Is there a gap in a chain of 4 species with biased exchange?

Each site of an infinite chain has the states |0⟩, |1⟩, |2⟩, |3⟩, and H = Σhᵢ, where hᵢ acts on 2 consecutive sites as 3P₁ + P₂ + 2P₃ + P₄ + 2P₅ + P₆, with orthogonal projectors on
P₁: 2|01⟩ − 3|10⟩
P₂: |02⟩ − 2|20⟩
P₃: |03⟩ − 4|30⟩
P₄: |12⟩ − 2|21⟩
P₅: |13⟩ − 3|31⟩
P₆: |23⟩ − 2|32⟩
Bound Δ, the infimum of the positive spectrum over all finite defects and domain walls between zero-energy states.

All bounds are rounded outwards (lower ones down, upper ones up). The percentage after “at least” comes from the printed bounds, and is rounded down.

The moves conserve the counts N(1), N(2) and N(3). Up to period 3, the repeating patterns on which no term acts are 0, 1, 2 and 3.

Upper bounds. H maps a finite defect in such patterns only to other shapes and positions of it, and any positive level among these is at least Δ (z is the Bloch phase per step, tried at ±1). A search of hundreds of defects for low levels gave these examples:
- …000 3 000… only hops, in steps of 1. On it 17H = 34 − 8z − 8z⁻¹. At z = 1 this is 18/17.
- …000 1 000… only hops, in steps of 1. On it 13H = 39 − 18z − 18z⁻¹. At z = 1 this is 3/13.
- …000 2 000… only hops, in steps of 1. On it 5H = 5 − 2z − 2z⁻¹. At z = 1 this is 1/5.

On 3 sites, h₁+h₂ splits the strings on which it acts into connected classes. Those with the lowest nonzero levels are:
002 020 200 (and 5 more with this spectrum): [[1,−2,0], [−2,5,−2], [0,−2,4]]/5, eigenvalues 0, 3/5, 7/5
012 021 102 120 201 210: [[73,−26,−90,0,0,0], [−26,65,0,0,−26,0], [−90,0,148,−26,0,0], [0,0,−26,65,0,−26], [0,−26,0,0,112,−90], [0,0,0,−26,−90,187]]/65, characteristic polynomial x(5x − 3)(5x − 7)(25x³ − 200x² + 471x − 276), eigenvalues 0, 3/5, 0.876, 7/5, 3.26, …
023 032 203 230 302 320: [[34,−34,−34,0,0,0], [−34,78,0,0,−40,0], [−34,0,78,−40,0,0], [0,0,−40,177,0,−34], [0,−40,0,0,177,−34], [0,0,0,−34,−34,136]]/85, characteristic polynomial x(425x² − 1275x + 718)(425x³ − 2125x² + 3268x − 1572), eigenvalues 0, 0.751, 1.01, 1.42, 2.25, …
113 131 311 (and 1 more with this spectrum): [[1,−3,0], [−3,10,−3], [0,−3,9]]/5, eigenvalues 0, 7/5, 13/5
123 132 213 231 312 321: [[2,−2,−2,0,0,0], [−2,5,0,0,−3,0], [−2,0,5,−3,0,0], [0,0,−3,10,0,−2], [0,−3,0,0,10,−2], [0,0,0,−2,−2,8]]/5, characteristic polynomial x(25x² − 75x + 41)(25x³ − 125x² + 191x − 90), eigenvalues 0, (15 − √61)/10, 0.947, 1.47, (15 + √61)/10, …

Lower bounds. Let εₘ be the least nonzero level of m consecutive terms with open ends. Terms more than 1 apart commute, so their products are ≥ 0, and ‖h‖ ≤ 3. Squaring the block and adding its translates, as Knabe did, then gives Δ ≥ (mεₘ − 3)/(m − 1), which no length below makes positive. A semidefinite program also finds a γ for which H² − γH splits into positive m-term pieces and positive distant products, so Δ ≥ γ.
m | largest matrix | εₘ ≥ | in the class of | unknowns in the program | γ | seconds
2 | 6 | 3/5 | 002 | 6 | 0.199999 | 0.07
3 | 24 | 0.4343 | 0002 | – | not run | 0.03
4 | 60 | 0.3527 | 00002 | – | not run | 0.08
5 | 180 | 0.3071 | 000002 | – | not run | 0.3

A short certificate, checked exactly, is M = {h₁,h₂} + ΣᵢΣ_P aᵢ(P) g(P) Pᵢ ≥ 0, where h = Σg(P) P:
projector | g | a₁, a₂ | g − Σa
P₁ | 3 | 3/2, 13/10 | 1/5
P₂, P₄, P₆ | 1 | 2/5, 2/5 | 1/5
P₃, P₅ | 2 | 1/2, 13/10 | 1/5
The anticommutators have total weight 1 at distance 1, as in H², and farther terms commute and have products ≥ 0. So the translates of M add up to at most H² − (1/5)H, and Δ ≥ 1/5. On each class of connected states on which a term acts, M is
001 010 100 (and 1 more with this spectrum): eigenvalues 0, 0.0190, 12.2
002 020 200 (and 5 more with this spectrum): [[2,−6,4], [−6,18,−12], [4,−12,8]]/25, eigenvalues 0 (×2), 28/25
003 030 300 (and 1 more with this spectrum): [[221,−964,320], [−964,4261,−1620], [320,−1620,1360]]/1445, eigenvalues 0, 0.451, 3.59
012 021 102 120 201 210: [[1192,−396,−1710,360,104,0], [−396,468,360,0,−552,360], [−1710,360,2617,−696,0,104], [360,0,−696,468,360,−852], [104,−552,0,360,1948,−2610], [0,360,104,−852,−2610,4123]]/650, characteristic polynomial x²(25x − 28)(500x³ − 7760x² + 28935x − 1638), eigenvalues 0 (×2), 0.0575, 28/25, 6.06, 9.40
013 031 103 130 301 310: eigenvalues 0, 0.387, 1.32, 3.74, 6.63, …
023 032 203 230 302 320: [[102,−122,−122,80,80,0], [−122,241,68,0,−300,80], [−122,68,281,−460,0,80], [80,0,−460,1394,68,−524], [80,−300,0,68,754,−524], [0,80,80,−524,−524,816]]/425, eigenvalues 0, 0.0745, 0.216, 1.00, 2.59, …
113 131 311 (and 1 more with this spectrum): [[13,−45,18], [−45,158,−69], [18,−69,45]]/50, eigenvalues 0, 13/50, 203/50
123 132 213 231 312 321: [[12,−16,−16,12,12,0], [−16,37,8,0,−45,12], [−16,8,45,−69,0,12], [12,0,−69,157,8,−60], [12,−45,0,8,85,−60], [0,12,12,−60,−60,96]]/50, eigenvalues 0, 0.0240, 0.157, 1.13, 2.71, …

The certificate meets the last defect's level, so Δ = 1/5 exactly. The level ε₅ exceeds Δ by at least 53%.